Sum-rule bounds on the Van Vleck susceptibility of hydrogen selenide

Hydrogen selenide, H₂Se, lies in the yz plane, with z pointing from Se along the bisector of its two equal bonds. It has Se–H = 1.48 Å and ∠HSeH = 91°. Ĥ is the Coulomb Hamiltonian of 8 electrons (28 more are frozen) in 8 orbitals: 8a₁² 4b₂² 9a₁² 4b₁² of Hartree–Fock (RHF) in aug-cc-pVDZ, and the 4 virtual combinations spanning their coupled response to a magnetic field along z. Its rounded integrals define a finite-basis problem, not the continuum one. Energies are in Eh, with totals counted from E(RHF) = −2400.974 Eh. The Fock levels are 8a₁ −0.929 (77% on Se), 4b₂ −0.551 (52% on H), 9a₁ −0.478 (76% on Se), 4b₁ −0.359 (100% on Se), v₁ 0.143, v₂ 0.290, v₃ 0.500 and v₄ 1.238. Percentages are uncertified weights of orbitals on sets of like atoms and, below, of vectors in excitations i → a of the RHF determinant (only the largest are listed).

ψ is the lowest of 468 ¹A₁ states (in C₂v). An excited state n, at ω above it, has strength s = |⟨n|L_z|ψ⟩|², with the electrons' angular momentum taken about the centre of nuclear charge. Bound ξ_zz = ½Σs/ω in atomic units, from the sums m_k = Σsωᵏ, which are expectation values in ψ, and a sharp floor under ω. Bounds are rounded outwards. Widths are taken from the printed bounds; other table entries, intermediate steps and diagnostics use unrounded values.

L_z takes ψ into 432 excited ¹A₂ states, as 37% 4b₂ → v₃, 18% 4b₁ → v₁ and 15% 9a₁ → v₄. The lowest (99% 4b₁ → v₁) has ω ≥ Δ = 0.219. Both ψ and Δ come from an untimed diagonalization, and are then verified. The sums are m₀ = 1.80760, m₁ = 1.45121, m₂ = 1.54351 and m₃ = 1.98199. Putting every ω at Δ gives Unsöld's ξ_zz ≤ ½m₀/Δ = 0.90380/0.219 ≈ 4.13. The mean is a₁ = m₁/m₀ = 0.80284, so by convexity ξ_zz ≥ 0.90380/0.80284 ≈ 1.12. With the variance b₁² = m₂/m₀ − a₁² ≈ 0.20935, the worst case is a 2×2 matrix with elements a₁, b₁ and a* that has one level at Δ. That needs a* = 0.219 + 0.20935/(0.80284 − 0.219) ≈ 0.5776, so ξ_zz ≤ 0.90380/(0.80284 − 0.20935/0.5776) ≈ 2.06. From m₃ the true element is a₂ ≈ 1.160, and 0.90380/(0.80284 − 0.20935/1.160) ≈ 1.45 is a lower bound again. In general the sums through m_2k fix k Lanczos steps, and ξ_zz = ½m₀/(a₁ − b₁²/(a₂ − b₂²/…)). As the derivatives of 1/ω alternate in sign, this is too low when cut off after a_k (Gauss), and too high when closed by the a* that puts a pole at Δ (Radau):
k | a_k | b_k | a* | ξ_zz ≥ | ≤ | width/middle
1 | 0.8028 | 0.4575 | 0.5776 | 1.12 | 2.06 | 59%
2 | 1.160 | 0.5506 | 0.7395 | 1.45 | 1.73 | 18%
3 | 1.124 | 0.6720 | 1.394 | 1.592 | 1.691 | 6.0%
4 | 1.906 | 0.8314 | 1.569 | 1.652 | 1.683 | 1.9%
5 | 2.432 | 1.151 | 1.753 | 1.668 | 1.680 | 0.72%
6 | 2.704 | 1.263 | 1.897 | 1.6743 | 1.6784 | 0.24%
7 | 2.446 | 1.108 | 2.455 | 1.6770 | 1.6783 | 0.077%
8 | 3.127 | 1.233 | 2.484 | 1.67789 | 1.67819 | 0.018%

The 8 steps take 2 ms. At k = 2, Gauss puts the rounded strengths 1.232 at 0.490 and 0.575 at 1.473, and Radau 0.406 at 0.219, 1.108 at 0.778 and 0.293 at 1.706. The uncertified spectrum's main lines are 0.329 at 0.219 (99% 4b₁ → v₁), 0.290 at 0.504 (97% 9a₁ → v₂) and 0.647 at 0.754 (94% 4b₂ → v₃). Radau's pole at Δ gives 54% of its bound, and the real level 45% of ξ_zz. The upper side has 17% of the unrounded slack.

For comparison, coupled Hartree–Fock with all electrons and all of aug-cc-pVDZ gives ξ_zz = 1.80 (uncertified). Adding the diamagnetic term −¼⟨Σ(x² + y²)⟩ = −9.54486 of all electrons to the last row puts the magnetizability along z, in this space and about this origin, in [−7.867, −7.866].

Changing ∠HSeH from 91°, with new orbitals:
∠HSeH | Δ | m₀ | a₁ | b₁ | ξ_zz at k = 1 | at k = 8
120° | 0.267 | 2.440 | 0.9231 | 0.482 | [1.32, 2.23] | [1.81164, 1.81198]
140° | 0.319 | 2.701 | 0.9767 | 0.504 | [1.38, 2.20] | [1.88119, 1.88149]

So ξ_zz rises at each step from 91° to 140°.